Ground-state bootstrap of a soft mode with three components

On the whole of ℝ³, with ħ = 1, H = ½(p_x² + p_y² + p_z²) + V and
  V = −2(x² + y² + z²) + (x² + y² + z²)² + 3x.
Bound the ground energy E₀ on both sides.

Bounds, including derived ones, are rounded outwards (lower ones down, upper ones up). Widths and growth factors come from the printed numbers, and keep two significant digits.

Expanded, V = x⁴ + 2x²y² + 2x²z² + y⁴ + 2y²z² + z⁴ − 2x² − 2y² − 2z² + 3x. The ground state is invariant under z → −z, y → −y and (y, z) → (z, y). The partial derivatives of V are
  V_x = 4x³ + 4xy² + 4xz² − 4x + 3
  V_y = 4x²y + 4y³ + 4yz² − 4y
  V_z = 4x²z + 4y²z + 4z³ − 4z
Stationarity, ⟨[H, O]⟩ = 0, gives
  O = xp_x: ⟨p_x²⟩ = 4⟨x⁴⟩ + 4⟨x²y²⟩ + 4⟨x²z²⟩ − 4⟨x²⟩ + 3⟨x⟩
  O = yp_y: ⟨p_y²⟩ = 4⟨x²y²⟩ + 4⟨y⁴⟩ + 4⟨y²z²⟩ − 4⟨y²⟩
  O = p_x: 4⟨x³⟩ + 4⟨xy²⟩ + 4⟨xz²⟩ − 4⟨x⟩ + 3 = 0
So E₀ = ⟨ε⟩, with ε = 3x⁴ + 6x²y² + 6x²z² + 3y⁴ + 6y²z² + 3z⁴ − 4x² − 4y² − 4z² + 4.5x.

Every state has ⟨O†O⟩ ≥ 0, and the ground state also has ⟨O†[H, O]⟩ ≥ 0, as O cannot lower its energy. For O = ∂_x + W, with a polynomial W, these are ⟨P⟩ ≥ 0 and ⟨N⟩ ≥ 0, where
  P = xV_x + W² − W_x, N = ½V_xx − 2WV_x + 0.5|∇W|², and likewise in the other variables.

From below:
  O = ∂_x + 2.5 + 0.8x − 1.2x² − 1.2y² − 1.2z²: P₁ = 5.44x⁴ + 6.88x²y² + 6.88x²z² + 1.44y⁴ + 2.88y²z² + 1.44z⁴ − 1.92x³ − 1.92xy² − 1.92xz² − 9.36x² − 6y² − 6z² + 9.4x + 5.45
  O = ∂_y + 1.5y: P₂ = 4x²y² + 4y⁴ + 4y²z² − 1.75y² − 1.5
  O = ∂_z + 1.5z: P₃ = 4x²z² + 4y²z² + 4z⁴ − 1.75z² − 1.5
  ε − 0.5P₁ − 0.5P₂ − 0.5P₃ = 0.28x⁴ + 0.56x²y² + 0.56x²z² + 0.28y⁴ + 0.56y²z² + 0.28z⁴ + 0.96x³ + 0.96xy² + 0.96xz² + 0.68x² − 0.125y² − 0.125z² − 0.2x − 1.225
This equals −1.34 + 0.035y² + 0.035z² + vᵀGv, where the positive pivots of G's Gaussian elimination show that it is a sum of squares:
  v = (x² + y² + z², x, 1), G = [0.28, 0.48, −0.08; 0.48, 0.84, −0.1; −0.08, −0.1, 0.115], pivots ≈ 0.28, 0.017, 0.012
Hence E₀ ≥ −1.34.

From above:
  O = ∂_x + 2.9x + 0.5y² + 0.5z²: N₄ = −4x³y² − 4x³z² − 4xy⁴ − 8xy²z² − 4xz⁴ − 23.2x⁴ − 23.2x²y² − 23.2x²z² + 4xy² + 4xz² + 29.2x² − 0.5y² − 0.5z² − 17.4x + 2.205
  O = ∂_y + 1.6y − 0.4xy: N₅ = 3.2x³y² + 3.2xy⁴ + 3.2xy²z² − 12.8x²y² − 12.8y⁴ − 12.8y²z² − 3.2xy² + 2.08x² + 18.88y² + 2z² − 0.64x − 0.72
  O = ∂_z + 1.6z − 0.4xz: N₆ = 3.2x³z² + 3.2xy²z² + 3.2xz⁴ − 12.8x²z² − 12.8y²z² − 12.8z⁴ − 3.2xz² + 2.08x² + 2y² + 18.88z² − 0.64x − 0.72
  −ε − 0.24N₄ − 0.3N₅ − 0.3N₆ + 0.7V_x = 2.568x⁴ + 3.408x²y² + 3.408x²z² + 0.84y⁴ + 1.68y²z² + 0.84z⁴ + 2.8x³ + 2.8xy² + 2.8xz² − 4.256x² − 2.144y² − 2.144z² − 2.74x + 2.0028
This equals −0.53 + Σ vᵀGv:
  v = (y² + z², x², x, 1), G = [0.84, 1.41, 0.787, −1.4; 1.41, 2.568, 1.4, −2.52; 0.787, 1.4, 0.784, −1.37; −1.4, −2.52, −1.37, 2.5328], pivots ≈ 0.84, 0.20, 0.016, 0.051
  v = (xy, y), G = [0.588, 0.613; 0.613, 0.656], pivots ≈ 0.59, 0.017
  v = (xz, z), G = [0.588, 0.613; 0.613, 0.656], pivots ≈ 0.59, 0.017
Hence E₀ ≤ 0.53.

Give weight 1 to x, y and z and weight 2 to each momentum. Both conditions, for all O up to a total weight, and stationarity, for products of two such O, form a semidefinite program in the moments. Its least and greatest ⟨H⟩ bound E₀, and its duals are checked exactly. The width between the bounds is relative to the zero-point energy, E₀ − min V ≈ 3.43.

constraints | free moments | lower | upper | width | seconds
⟨V⟩ with position moments only | 9 | −4.4348 | none | — | 0.03
weight 2, without ⟨O†[H, O]⟩ ≥ 0 | 8 | −1.27 | none | — | 0.04
weight 2 (13 operators) | 10 | −1.27 | 0.22 | 0.43 | 0.06
weight 3 (32 operators) | 26 | −1.0056 | −0.978 | 0.0080 | 0.1
weight 4 (71 operators) | 49 | −1.000751 | −1.00038 | 1.1×10⁻⁴ | 0.7
weight 5 (140 operators) | 94 | −1.00070739 | −1.00070734 | 1.5×10⁻⁸ | 3

Trial states give E₀ ≤ −0.932 (Hartree product) and E₀ ≤ −1.00070737 (24 oscillator states a variable). The bootstrap's upper bound passes the first at weight 3.

With constraints left out at weight 4, each bound's distance from the opposite end of the best interval, [−1.00070739, −1.00070737], grows by the factor in brackets:

restriction | lower | upper
momenta appear in no product | −1.021 (×470) | −0.18 (×2500)
no product of two momenta | −1.00090 (×4.4) | −1.00000 (×2.2)
⟨O†O⟩ only without momenta | −1.11 (×2500) | −0.9910 (×30)
⟨O†[H, O]⟩ ≥ 0 only to weight 3, stationarity kept | −1.0051 (×100) | −0.979 (×66)
no O of weight 4 acts on y or z | −1.0033 (×59) | −0.987 (×42)

The same constraints bound other means. The further columns are uncertified.

mean of | certified at weight 4 | a loose optimum at weight 2, without ⟨O†[H, O]⟩ ≥ 0 | Hartree product state
x | [−0.90024, −0.89999] | −0.83 | −0.90
x² | [0.99379, 0.99414] | 0.87 | 0.99
y² | [0.27169, 0.27173] | 0.34 | 0.26
x²y² | [0.23749, 0.23755] | 0.26 | 0.26
y²z² | [0.06894, 0.06900] | 0.067 | 0.066
x⁴ | [1.56433, 1.56497] | 1.32 | 1.54
p_x² | [1.48206, 1.48302] | 1.38 | 1.51

The covariance of x² and y² is in [−0.03265, −0.03245], so they are anticorrelated. O = y + 0.22xy + 0.01x²y − 0.05y³ − 0.05yz² has zero mean, ⟨O[H, O]⟩ ≤ 0.2977 and ⟨O²⟩ ≥ 0.1654, so E₁ − E₀ ≤ 1.800 (diagonalization gives 1.796). The variance of y is at least 0.271, so the dipole sum rule makes its polarizability at least 4 × 0.271² ≥ 0.293.